Ground-state bootstrap of a chain of quartic oscillators

On the whole of ℝ⁴, with ħ = 1, H = 0.5p_x² + 0.5p_y² + 0.5p_z² + p_w² + V and
  V = (x⁴ + y⁴ + z⁴ + w⁴) + [(x − y)² + (y − z)² + (z − w)²].
Bound the ground energy E₀ on both sides.

Bounds, including derived ones, are rounded outwards (lower ones down, upper ones up). Widths, growth factors and percentages come from the printed numbers.

Expanded, V = x⁴ + y⁴ + z⁴ + w⁴ + x² − 2xy + 2y² − 2yz + 2z² − 2zw + w². The ground state is invariant under (x, y, z, w) → (−x, −y, −z, −w). The partial derivatives of V are
  V_x = 4x³ + 2x − 2y
  V_y = 4y³ − 2x + 4y − 2z
  V_z = 4z³ − 2y + 4z − 2w
  V_w = 4w³ − 2z + 2w
Stationarity, ⟨[H, O]⟩ = 0, gives
  O = xp_x: ⟨p_x²⟩ = 4⟨x⁴⟩ + 2⟨x²⟩ − 2⟨xy⟩
  O = yp_y: ⟨p_y²⟩ = 4⟨y⁴⟩ − 2⟨xy⟩ + 4⟨y²⟩ − 2⟨yz⟩
  O = zp_z: ⟨p_z²⟩ = 4⟨z⁴⟩ − 2⟨yz⟩ + 4⟨z²⟩ − 2⟨zw⟩
  O = wp_w: ⟨p_w²⟩ = 2⟨w⁴⟩ − ⟨zw⟩ + ⟨w²⟩
  O = xp_y − yp_x: −4⟨x³y⟩ + 4⟨xy³⟩ − 2⟨x²⟩ + 2⟨xy⟩ − 2⟨xz⟩ + 2⟨y²⟩ = 0
  O = xp_z − zp_x: −4⟨x³z⟩ + 4⟨xz³⟩ − 2⟨xy⟩ + 2⟨xz⟩ − 2⟨xw⟩ + 2⟨yz⟩ = 0
So E₀ = ⟨ε⟩, with ε = 3x⁴ + 3y⁴ + 3z⁴ + 3w⁴ + 2x² − 4xy + 4y² − 4yz + 4z² − 4zw + 2w².

Every state has ⟨O†O⟩ ≥ 0, and the ground state also has ⟨O†[H, O]⟩ ≥ 0, as O cannot lower its energy. For O = ∂_x + W, with a polynomial W, these are ⟨P⟩ ≥ 0 and ⟨N⟩ ≥ 0, where
  P = xV_x + W² − W_x, N = ½V_xx − 2WV_x + 0.5W_x² + 0.5W_y² + 0.5W_z² + W_w², and likewise in the other variables, with their own ⟨p²⟩ from above as the first term of P.

From below:
  O = ∂_x + 1.7x − 0.5y − 0.1z: P₁ = 4x⁴ + 4.89x² − 3.7xy − 0.34xz + 0.25y² + 0.1yz + 0.01z² − 1.7
  O = ∂_y − 0.5x + 2.1y − 0.5z: P₂ = 4y⁴ + 0.25x² − 4.1xy + 0.5xz + 8.41y² − 4.1yz + 0.25z² − 2.1
  O = ∂_z − 0.1x − 0.5y + 2.1z − 0.4w: P₃ = 4z⁴ + 0.01x² + 0.1xy − 0.42xz + 0.08xw + 0.25y² − 4.1yz + 0.4yw + 8.41z² − 3.68zw + 0.16w² − 2.1
  O = ∂_w − 0.4z + 1.3w: P₄ = 2w⁴ + 0.16z² − 2.04zw + 2.69w² − 1.3
  ε − 0.5P₁ − 0.5P₂ − 0.5P₃ − P₄ = x⁴ + y⁴ + z⁴ + w⁴ − 0.575x² − 0.15xy + 0.13xz − 0.04xw − 0.455y² + 0.05yz − 0.2yw − 0.495z² − 0.12zw − 0.77w² + 4.25
This is 3.75 plus a sum of squares, whose exact Gram matrix has size 11.
Hence E₀ ≥ 3.75.

From above:
  O = ∂_x + 2.8x: N₅ = −22.4x⁴ − 5.2x² + 11.2xy + 4.92
  O = ∂_y + 3y + 0.1z: N₆ = −24y⁴ − 0.8y³z + 12xy + 0.4xz − 18y² + 11.2yz + 0.4z² + 6.505
  O = ∂_z + 0.1y + 3z: N₇ = −0.8yz³ − 24z⁴ + 0.4y² + 11.2yz + 0.4yw − 18z² + 12zw + 6.505
  O = ∂_w + 2.1w: N₈ = −16.8w⁴ + 8.4zw − 2.4w² + 5.41
  −ε − 0.18N₅ − 0.18N₆ − 0.18N₇ − 0.24N₈ = 1.032x⁴ + 1.32y⁴ + 0.144y³z + 0.144yz³ + 1.32z⁴ + 1.032w⁴ − 1.064x² − 0.176xy − 0.072xz − 0.832y² − 0.032yz − 0.072yw − 0.832z² − 0.176zw − 1.424w² − 4.5258
This is −5.8 plus a sum of squares, whose exact Gram matrix has size 10.
Hence E₀ ≤ 5.8.

Give weight 1 to x, y, z and w and weight 2 to each momentum. Both conditions, for all O up to a total weight, and stationarity, for products of two such O, form a semidefinite program in the moments. Its least and greatest ⟨H⟩ bound E₀, and its duals are checked exactly. The width between the bounds is relative to the zero-point energy, E₀ − min V ≈ 4.48.

constraints | free moments | lower | upper | width | seconds
⟨V⟩ with position moments only | 45 | 0 | none | — | 0.06
weight 2, without ⟨O†[H, O]⟩ ≥ 0 | 39 | 3.88 | none | — | 0.06
weight 2 (19 operators) | 39 | 3.88 | 5.49 | 0.36 | 0.09
weight 3 (55 operators) | 143 | 4.4755 | 4.525 | 0.011 | 2

Trial states give E₀ ≤ 4.61 (Hartree product) and E₀ ≤ 4.4789 (15 oscillator states a variable). The bootstrap's upper bound passes the first at weight 3.

With constraints left out at weight 3, each bound's distance from the opposite end of the best interval, [4.4755, 4.4789], grows by the factor in brackets:

restriction | lower | upper
no O above weight 2 mixes variables | 4.4724 (×1.9) | 4.537 (×1.2)
no O above weight 2 mixes three variables | 4.4755 (×1.0) | 4.525 (×1.0)
no O of weight 3 acts on x | 4.33 (×44) | 4.74 (×5.3)
no O of weight 3 acts on y | 4.37 (×32) | 4.68 (×4.1)
no O of weight 3 acts on z | 4.37 (×32) | 4.68 (×4.1)

The same constraints bound other means. The further columns are uncertified.

mean of | certified at weight 3 | a loose optimum at weight 2, without ⟨O†[H, O]⟩ ≥ 0 | Hartree product state
x² | [0.2398, 0.2479] | 0.3170 | 0.23
y² | [0.2143, 0.2198] | 0.27 | 0.20
z² | [0.2139, 0.2197] | 0.27 | 0.20
w² | [0.308, 0.320] | 0.41 | 0.31
xy | [0.0427, 0.0486] | 0.086 | 0 within 10⁻⁴
zw | [0.0438, 0.0507] | 0.091 | 0 within 10⁻⁴
yw | [0.0087, 0.0156] | 0.034 | 0 within 10⁻⁴
x⁴ | [0.1665, 0.1736] | 0.1005 | 0.15
p_x² | [1.069, 1.088] | 0.86 | 1.08

The loose optimum has ⟨x⁴⟩/⟨x²⟩² = 1.00, as if |x| took a single value, while the true ratio is in [2.70, 3.02]. O = x + 0.87y + 0.65z + 0.16w − 0.09x³ has zero mean, ⟨O[H, O]⟩ ≤ 1.0569 and ⟨O²⟩ ≥ 0.6103, so E₁ − E₀ ≤ 1.732 (diagonalization gives 1.663). A Gaussian with variances 0.23, 0.2, 0.2 and 0.3 gives E₀ ≤ 4.626, above the best upper bound by 3.3% of the zero-point energy.